The order of the low levels of BHe₂⁷⁺ (equilateral triangle, R = 1.5 bohr)

Two electrons move in the continuum around fixed nuclei: B, He(1) and He(2) form an equilateral triangle of side R, where R = 1.5. In atomic units Ĥ = h₁ + h₂ + 1/r₁₂, with h = −∇²/2 − 5/r_B − 2/r_He(1) − 2/r_He(2). Energies omit the nuclear repulsion, 4/1.5 + 2·10/1.5 = 16. The point group is C2v, with B at (0, 0, 0.58), He(1) at (0, 0.75, −0.72) and He(2) at (0, −0.75, −0.72). Levels are numbered 1¹A₁, 2¹A₁, … in each sector. How much of their order can be proved?

Bounds are rounded outwards (lower ones down, upper ones up). Gaps come from the printed numbers.

The states of h below −2.05 are counted by the eigenvalues above 1 of its Birman–Schwinger kernel. Expanding that in 1950 Sturmians, with a bound on the rest, shows that eigenvalue number 28 is at most 0.975, so there are only 27: 12×a₁ + 6×b₂ + 6×b₁ + 3×a₂. Gaussian orbitals |i⟩ approximate those, and 3×b₂ + 2×b₁ + 6×a₁ + a₂ more allow for correlation. Bounds on their residuals prove h ≥ Σ eᵢ|i⟩⟨i| − 2.05(1 − P), where P projects on all 39. These are the main ones used below, with their radius about the centre of charge, their mean inverse distance from each kind of centre (which shows where they sit) and their e:

orbital | √⟨r²⟩ | ⟨1/r_B⟩ | ⟨1/r_He(1)⟩ | e
1a₁ | 0.664 | 5.00 | 0.67 | −15.185
2a₁ | 0.965 | 1.00 | 1.31 | −7.399
1b₂ | 1.12 | 0.92 | 1.25 | −6.393
1b₁ | 1.08 | 1.27 | 0.68 | −5.669
3a₁ | 1.4 | 1.32 | 0.54 | −5.121
2b₂ | 1.2 | 1.13 | 0.98 | −5.047
4a₁ | 1.2 | 1.16 | 1.00 | −4.904
2b₁ | 1.5 | 0.79 | 0.74 | −3.955
5a₁ | 1.6 | 0.70 | 0.80 | −3.823

Without repulsion a configuration has its bare energy, the sum of its e. A state with an electron outside P is only known to lie above −15.185 − 2.05 = −17.235, a ceiling on every bound from these orbitals. Bazley's projection restores part of the repulsion: by Cauchy–Schwarz, 1/r₁₂ is at least the operator that is (Q r₁₂ Q)⁻¹ on a set Q of configurations and 0 elsewhere, so that replacement lowers every level. Here Q holds all 1521 products, and the true Ĥ in the same space gives upper bounds (38 s). Each gap is relative to the level's distance below the one-electron ion at −15.176.

level | leading configuration (uncertified) | its bare energy | lower | upper | gap
1¹A₁ | (1a₁)² 98% | −15.185 − 15.185 = −30.370 | −27.681 | −27.375 | 2.5%
1³A₁ | 1a₁ 2a₁ 98% | −15.185 − 7.399 = −22.584 | −21.737 | −21.716 | 0.32%
2¹A₁ | 1a₁ 2a₁ 97% | −15.185 − 7.399 = −22.584 | −21.674 | −21.636 | 0.59%
1³B₂ | 1a₁ 1b₂ 97% | −15.185 − 6.393 = −21.578 | −20.760 | −20.737 | 0.41%
1¹B₂ | 1a₁ 1b₂ 95% | −15.185 − 6.393 = −21.578 | −20.736 | −20.709 | 0.49%
1³B₁ | 1a₁ 1b₁ 97% | −15.185 − 5.669 = −20.854 | −19.788 | −19.759 | 0.63%
1¹B₁ | 1a₁ 1b₁ 94% | −15.185 − 5.669 = −20.854 | −19.703 | −19.652 | 1.1%
2³A₁ | 1a₁ 3a₁ 74% | −15.185 − 5.121 = −20.306 | −19.304 | −19.275 | 0.71%
2³B₂ | 1a₁ 2b₂ 95% | −15.185 − 5.047 = −20.232 | −19.247 | −19.204 | 1.1%
3¹A₁ | 1a₁ 3a₁ 83% | −15.185 − 5.121 = −20.306 | −19.186 | −19.110 | 1.9%
3³A₁ | 1a₁ 4a₁ 73% | −15.185 − 4.904 = −20.089 | −19.182 | −19.140 | 1.1%
2¹B₂ | 1a₁ 2b₂ 92% | −15.185 − 5.047 = −20.232 | −19.158 | −19.083 | 1.9%
4¹A₁ | 1a₁ 4a₁ 82% | −15.185 − 4.904 = −20.089 | −19.071 | −18.989 | 2.2%
2³B₁ | 1a₁ 2b₁ 95% | −15.185 − 3.955 = −19.140 | −18.421 | −18.391 | 0.93%
2¹B₁ | 1a₁ 2b₁ 92% | −15.185 − 3.955 = −19.140 | −18.386 | −18.342 | 1.4%
4³A₁ | 1a₁ 5a₁ 97% | −15.185 − 3.823 = −19.008 | −18.358 | −18.334 | 0.76%
5¹A₁ | 1a₁ 5a₁ 95% | −15.185 − 3.823 = −19.008 | −18.346 | −18.316 | 0.96%

The same calculation puts every other level at −18.146 or above, so exactly 9·1 + 8·3 = 33 states lie lower, counting each level's spin and spatial degeneracy. The proved order is 1¹A₁ < 1³A₁ < 2¹A₁ < 1³B₂ < 1¹B₂ < 1³B₁ < 1¹B₁ < 2³A₁ < 2³B₂ < {3¹A₁, 3³A₁, 2¹B₂} < 4¹A₁ < 2³B₁ < {2¹B₁, 4³A₁, 5¹A₁}, with overlapping enclosures in braces. Repulsion puts 2³B₂ below 3¹A₁, although 1a₁ 2b₂ starts 0.074 above 1a₁ 3a₁.

Separate Temple–Lehmann bounds with correlated Gaussians narrow 1¹A₁ to [−27.3905711, −27.3905494], 1³A₁ to [−21.717573, −21.717445], 2¹A₁ to [−21.63864, −21.63834] and 1³B₂ to [−20.739477, −20.739095].

Where one configuration makes up at least half of both a triplet and a singlet of the same symmetry, the best of these enclosures test Hund's rule. The means are those of the pure configuration in each spin:

configuration | levels | ⟨r₁₂⟩ | ⟨1/r₁₂⟩ | singlet − triplet | lower level
1a₁ 2a₁ | 1³A₁, 2¹A₁ | 1.30, 1.27 | 0.889, 1.00 | [0.078805, 0.079233] | triplet
1a₁ 1b₂ | 1³B₂, 1¹B₂ | 1.33, 1.31 | 0.882, 0.950 | [0.003095, 0.030477] | triplet
1a₁ 1b₁ | 1³B₁, 1¹B₁ | 1.05, 0.991 | 1.15, 1.33 | [0.056, 0.136] | triplet
1a₁ 3a₁ | 2³A₁, 3¹A₁ | 1.10, 1.06 | 1.10, 1.31 | [0.089, 0.194] | triplet
1a₁ 2b₂ | 2³B₂, 2¹B₂ | 1.25, 1.21 | 1.02, 1.17 | [0.046, 0.164] | triplet
1a₁ 4a₁ | 3³A₁, 4¹A₁ | 1.40, 1.37 | 0.925, 1.12 | [0.069, 0.193] | triplet
1a₁ 2b₁ | 2³B₁, 2¹B₁ | 1.63, 1.62 | 0.750, 0.801 | [0.005, 0.079] | triplet
1a₁ 5a₁ | 4³A₁, 5¹A₁ | 1.67, 1.67 | 0.684, 0.701 | [−0.012, 0.042] | undecided